Extinction rate of a population with splitting, pair reproduction and triplet annihilation

Each site of an infinite chain is empty (0) or holds a particle (1). Strings of adjacent sites change as follows:
1 → 0 at rate 1
010 → 101 at rate 0.5
110 → 111 and 011 → 111 at rate 0.25 each
111 → 000 at rate 1
Bound the gap α above the empty state: the supremum of the rates at which the mean particle number decays exponentially from every finite start.

Bounds are rounded outwards (lower ones down, upper ones up). Percentages come from the printed bounds.

Let [w] count the occurrences of a pattern w, with * for any site, and let a prime denote the expected rate of change. Empty sites can be eliminated, as in [10] = [1] − [11]. Then
[1]′ = −0.5[1] − 0.5[11] − 3[111]
[11]′ = −1.5[11] + [1*1] − 3.5[111] − 0.25[1*11] − 0.25[11*1] − 1.5[1111]
[1*1]′ = 0.5[1] − 0.5[11] − 3[1*1] + [1**1] − 3[1111] − 0.25[1**11] − 0.75[1*111] − 0.25[11**1] − 0.75[111*1]

Lower bounds. These equations need not close. It is enough to find a combination F, at least a multiple of the particle number, with F′ ≤ −γF in every finite configuration; then α ≥ γ.
- F = [1] has F′ = −0.5[1] − 0.5[11] − 3[111]. On the configurations 1, 11, 101, 111, 1001, 1011, 1101, 1111, −F′/F is 0.50, 0.75, 0.50, 1.83, 0.50, 0.67, 0.67, 2.38. In general −F′ − 0.5F = 0.5[11] + 3[111] ≥ 0, so α ≥ 0.5.
- F = 12[1] − 5[11] − 2[1*1] = 5[1] + 5[01] + 2[001] + 2[011] has F′ = −7[1] + 2.5[11] + [1*1] − 18.5[111] − 2[1**1] + 1.25[1*11] + 1.25[11*1] + 13.5[1111] + 0.5[1**11] + 1.5[1*111] + 0.5[11**1] + 1.5[111*1]. On the configurations 1, 11, 101, 111, 1001, 1011, 1101, 1111, −F′/F is 0.58, 0.61, 0.59, 1.40, 0.67, 0.63, 0.63, 1.43. In general −F′ − 0.58F = 0.04[1] + 0.4[11] + 0.16[101] + 0.66[111] + 14.5[0111] + [1001] + 2[00111] + 0.5[01001] + 0.75[01011] + 0.5[01101] + 4[01111] + 0.5[10010] + 0.25[11010] + 1.5[11100] ≥ 0, so α ≥ 0.58.

Upper bounds. Ending the process once its particles span more than 3 sites only speeds the decay. The shapes 1, 11, 101, 111 then have the generator G = [[−1.5,0,0.5,0], [2,−2.5,0,0.5], [2,0,−3,0], [0,2,1,−4.5]]. The vector f = (5, 8, 5, 6) has −Gf = (5, 7, 5, 6) ≤ 1.00f, so α ≤ 1.00. Widths 2, 4, 6, 9, 12 with f optimized give 1.50, 0.761, 0.654, 0.6332, 0.63106 (the last in 4 s).

An F with F′ ≥ −γF likewise gives α ≤ γ. Linear programs over the patterns up to each length, verified in integers, give:
length | α ≥ | α ≤ | seconds
1 | 0.500 | 4.00 | 0.2
2 | 0.500 | 1.22 | 0.2
3 | 0.591 | 0.812 | 0.2
4 | 0.610 | 0.708 | 0.2
5 | 0.6251 | 0.658 | 0.3
6 | 0.6300 | 0.642 | 0.7
8 | 0.63082 | 0.6328 | 15

So 0.63082 ≤ α ≤ 0.63106, a width of 0.038% of the upper bound. Counts of single sites reach 79% of the upper bound.